Casimir bounds for a Heisenberg magnet in a field on an infinite decorated chain of four sites per cell

Site i has spin sᵢ and spin vector Sᵢ (ħ = 1). H is the sum of h over all shifts of the site numbers by multiples of 4. Enclose the ground-state energy per cell, e₀, for
  (a) h = S₁·S₂ + S₁·S₄ + S₁·S₅ + S₂·S₃ + S₃·S₇ + S₄·S₆ + S₄·S₇ − 7(S₁ᶻ + S₂ᶻ + S₃ᶻ + S₄ᶻ), with all spins 3/2
  (b) h = S₁·S₂ + S₁·S₄ + 2S₁·S₅ + S₂·S₃ + 2S₃·S₇ + S₄·S₆ + 2S₄·S₇ − 8(S₁ᶻ + S₂ᶻ + S₃ᶻ + S₄ᶻ), with all spins 1

Bounds are rounded outwards (lower ones down, upper ones up). Percentages come from the rounded numbers as printed.

(a) Giving each term its own lowest eigenvalue, e₀ ≥ −273/4. Larger blocks can do better, and the addition of angular momenta solves some of them. Translates of a term count as the same term.

Two groups of sites whose spins add up to p and q have, at total spin S, a scalar product of at least [S(S+1) − p(p+1) − q(q+1)]/2. When a block's field μ equals one of its allowed values of S, S(S+1)/2 − μS is least there. Allowing single bonds to take shares of the field, write h as the sum of the left sides in
  (1/2)[S₅·S₁ − (S₁ + S₅)ᶻ] ≥ (1/2)[(2 − 2·(15/4))/2 − 1] = −15/8
  (1/2)[S₅·S₁ − 2(S₁ + S₅)ᶻ] ≥ (1/2)[(6 − 2·(15/4))/2 − 4] = −19/8
  S₁·S₂ − 2(S₁ + S₂)ᶻ ≥ (6 − 2·(15/4))/2 − 4 = −19/4
  S₁·S₄ − 2(S₁ + S₄)ᶻ ≥ −19/4
  S₆·S₄ − 3(S₄ + S₆)ᶻ ≥ (12 − 2·(15/4))/2 − 9 = −27/4
  S₂·S₃ − 2(S₂ + S₃)ᶻ ≥ −19/4
  (1/2)[S₇·S₃ − (S₃ + S₇)ᶻ] ≥ −15/8
  (1/2)[S₇·S₃ − 2(S₃ + S₇)ᶻ] ≥ −19/8
  S₇·S₄ − 2(S₄ + S₇)ᶻ ≥ −19/4
The shared terms add up: 1/2 + 1/2 = 1 for S₁·S₅, S₃·S₇; −(1/2)·2 − (1/2)·4 − 1·2 − 1·2 = −7 for S₁ᶻ; −1·2 − 1·3 − 1·2 = −7 for S₂ᶻ, S₄ᶻ; −1·2 − (1/2)·2 − (1/2)·4 − 1·2 = −7 for S₃ᶻ. So e₀ ≥ −137/4 = −34.25. Allowing stars (a site with some of its neighbours) gains nothing.

Over all pairs of a group with total spin S, Σ Sᵢ·Sⱼ = [S(S+1) − Σ sᵢ(sᵢ+1)]/2. Allowing fully connected groups, write h as the sum of the left sides in
  (1/4)[S₅·S₁ − (S₁ + S₅)ᶻ] ≥ (1/4)[(2 − 2·(15/4))/2 − 1] = −15/16
  (3/4)[S₅·S₁ − 2(S₁ + S₅)ᶻ] ≥ (3/4)[(6 − 2·(15/4))/2 − 4] = −57/16
  (1/4)[S₇·S₃ − (S₃ + S₇)ᶻ] ≥ −15/16
  (3/4)[S₇·S₃ − 2(S₃ + S₇)ᶻ] ≥ −57/16
  S₁·(S₂ + S₄) − (7/2)(S₁ + S₂ + S₄)ᶻ ≥ (63/4 − 15/4 − 12)/2 − 49/4 = −49/4
  S₄·S₆ + S₄·S₇ + S₆·S₇ − (7/2)(S₄ + S₆ + S₇)ᶻ ≥ (63/4 − 3·(15/4))/2 − 49/4 = −10
Here 1/4 + 3/4 = 1 for S₁·S₅, S₃·S₇; −(1/4)·2 − (3/4)·4 − 1·(7/2) = −7 for S₁ᶻ, S₃ᶻ; −1·(7/2) − 1·(7/2) = −7 for S₂ᶻ, S₄ᶻ. So e₀ ≥ −125/4 = −31.25. Allowing bipartite blocks (two groups with every bond between them) gains nothing.

For an upper bound, take the state, repeated every eight sites, with
  S₃ + S₄ (spin 3) and S₁ + S₇ (spin 3) coupled to spin 4 up, with scalar product −2 and ⟨S₁ᶻ⟩ = ⟨S₃ᶻ⟩ = ⟨S₄ᶻ⟩ = ⟨S₇ᶻ⟩ = 1
  S₂ᶻ = S₅ᶻ = S₆ᶻ = S₈ᶻ = 3/2
In a group of sites at its largest spin p, Sᵢ acts as sᵢ/p times the group's spin, and an inner bond gives sᵢsⱼ. The moments follow from a rule: if spins p and q are coupled to total spin S with Sᶻ = S, the first has the mean z component [S(S+1) + p(p+1) − q(q+1)]/(2S + 2). A bond between separate factors of the state gives ⟨Sᵢᶻ⟩⟨Sⱼᶻ⟩. Two cells give e₀ ≤ [3/2 − 1/2 + 3/2 + 3/2 − 1/2 + 3/2 − 1/2 + 9/4 + (3/2)·(3/2) + 3/2 + 3/2 + 1 + (3/2)·(3/2) + 3/2 − 7·10]/2 = −213/8 = −26.625.

Hence −31.25 ≤ e₀ ≤ −26.625, a gap of 17% of the trial energy's depth below the spectrum's mean (at 0).

(b) Term by term, e₀ ≥ −52.

If the spins of two groups of sites add up to p ≥ q, the scalar product of their spin vectors is at least −q(p + 1). Allowing single bonds to take shares of the field, write h as the sum of the left sides in
  2(−S₂ᶻ) ≥ −2
  2[S₅·S₁ − (S₁ + S₅)ᶻ] ≥ 2[(2 − 2·2)/2 − 1] = −4
  S₁·S₂ − 2(S₁ + S₂)ᶻ ≥ (6 − 2·2)/2 − 4 = −3
  S₁·S₄ − 2(S₁ + S₄)ᶻ ≥ −3
  S₆·S₄ − 2(S₄ + S₆)ᶻ ≥ −3
  S₂·S₃ − 2(S₂ + S₃)ᶻ ≥ −3
  S₇·S₃ ≥ −1·2 = −2
  S₇·S₃ − (S₃ + S₇)ᶻ ≥ (2 − 2·2)/2 − 1 = −2
  2[S₇·S₄ − 2(S₄ + S₇)ᶻ] ≥ 2[(6 − 2·2)/2 − 4] = −6
Here −2 − 1·2 − 1·2 − 1·2 = −8 for S₂ᶻ; −2·2 − 1·2 − 1·2 = −8 for S₁ᶻ; −1·2 − 1·2 − 2·2 = −8 for S₄ᶻ, S₃ᶻ; 1 + 1 = 2 for S₃·S₇. So e₀ ≥ −28.

Allowing stars, write h as the sum of the left sides in
  −S₂ᶻ ≥ −1
  (3/2)[S₅·S₁ − (S₁ + S₅)ᶻ] ≥ (3/2)[(2 − 2·2)/2 − 1] = −3
  (1/2)[S₆·S₄ − 2(S₄ + S₆)ᶻ] ≥ (1/2)[(6 − 2·2)/2 − 4] = −3/2
  S₇·S₃ − (S₃ + S₇)ᶻ ≥ −2
  (1/2)[S₅·(S₁ + S₆) − 2(S₁ + S₅ + S₆)ᶻ] ≥ (1/2)[(6 − 2 − 6)/2 − 4] = −5/2
  (1/2)[S₁·(S₂ + S₄) − 3(S₁ + S₂ + S₄)ᶻ] ≥ (1/2)[(12 − 2 − 6)/2 − 9] = −7/2
  S₇·(S₃ + S₄) − 2(S₃ + S₄ + S₇)ᶻ ≥ (6 − 2 − 6)/2 − 4 = −5
  S₇·(S₄ + S₆) − 2(S₄ + S₆ + S₇)ᶻ ≥ −5
  (1/2)[S₄·(S₁ + S₆) − 3(S₁ + S₄ + S₆)ᶻ] ≥ −7/2
Here −1 − (1/2)·2 − (1/2)·2 − (1/2)·3 − 1·2 − (1/2)·3 = −8 for S₂ᶻ; 3/2 + 1/2 = 2 for S₁·S₅; −(3/2)·2 − (1/2)·4 − (1/2)·3 − (1/2)·3 = −8 for S₁ᶻ; 1/2 + 1/2 = 1 for S₄·S₆, S₁·S₂, S₁·S₄; −(1/2)·2 − (1/2)·3 − 1·2 − 1·2 − (1/2)·3 = −8 for S₄ᶻ; 1 + 1 = 2 for S₃·S₇, S₄·S₇; −1·2 − 1·4 − 1·2 = −8 for S₃ᶻ. So e₀ ≥ −27.

Allowing fully connected groups, write h as the sum of the left sides in
  2(−S₂ᶻ) ≥ −2
  S₅·S₁ − (S₁ + S₅)ᶻ ≥ −2
  (1/2)[S₇·S₃ − (S₃ + S₇)ᶻ] ≥ (1/2)[(2 − 2·2)/2 − 1] = −1
  (1/2)[S₅·(S₁ + S₉) − 2(S₁ + S₅ + S₉)ᶻ] ≥ −5/2
  S₁·(S₂ + S₄) − 3(S₁ + S₂ + S₄)ᶻ ≥ (12 − 2 − 6)/2 − 9 = −7
  S₇·(S₃ + S₄) − 2(S₃ + S₄ + S₇)ᶻ ≥ −5
  (1/4)S₇·(S₃ + S₁₁) ≥ −(1/4)·1·3 = −3/4
  S₄·S₆ + S₄·S₇ + S₆·S₇ − 3(S₄ + S₆ + S₇)ᶻ ≥ (12 − 3·2)/2 − 9 = −6
Here −2 − 1·3 − 1·3 = −8 for S₂ᶻ; 1 + (1/2)·2 = 2 for S₁·S₅; −1·2 − (1/2)·6 − 1·3 = −8 for S₁ᶻ; 1/2 + 1 + (1/4)·2 = 2 for S₃·S₇; −(1/2)·2 − 1·4 − 1·3 = −8 for S₃ᶻ; −1·3 − 1·2 − 1·3 = −8 for S₄ᶻ; 1 + 1 = 2 for S₄·S₇. So e₀ ≥ −105/4 = −26.25. Allowing bipartite blocks gains nothing.

For an upper bound, take the state, repeated every eight sites, with
  S₇ + S₈ (spin 2) and S₁₁ coupled to spin 2 up, with scalar product −1 and ⟨S₇ᶻ⟩ = ⟨S₈ᶻ⟩ = 5/6, ⟨S₁₁ᶻ⟩ = 1/3
  S₁ᶻ = S₂ᶻ = S₄ᶻ = S₅ᶻ = S₆ᶻ = 1
Two cells give e₀ ≤ [1 + 1 + 2 + 1/3 + 2·(1/3)·(5/6) + 1 + 2·(5/6) + 1 + 5/6 + 2 + 5/6 + 2·(−1/2) + 5/6 + 2·(−1/2) − 8·7]/2 = −809/36 ≤ −22.4722.

Hence −26.25 ≤ e₀ ≤ −22.4722, a gap of 17% of the trial energy's depth below the spectrum's mean (at 0).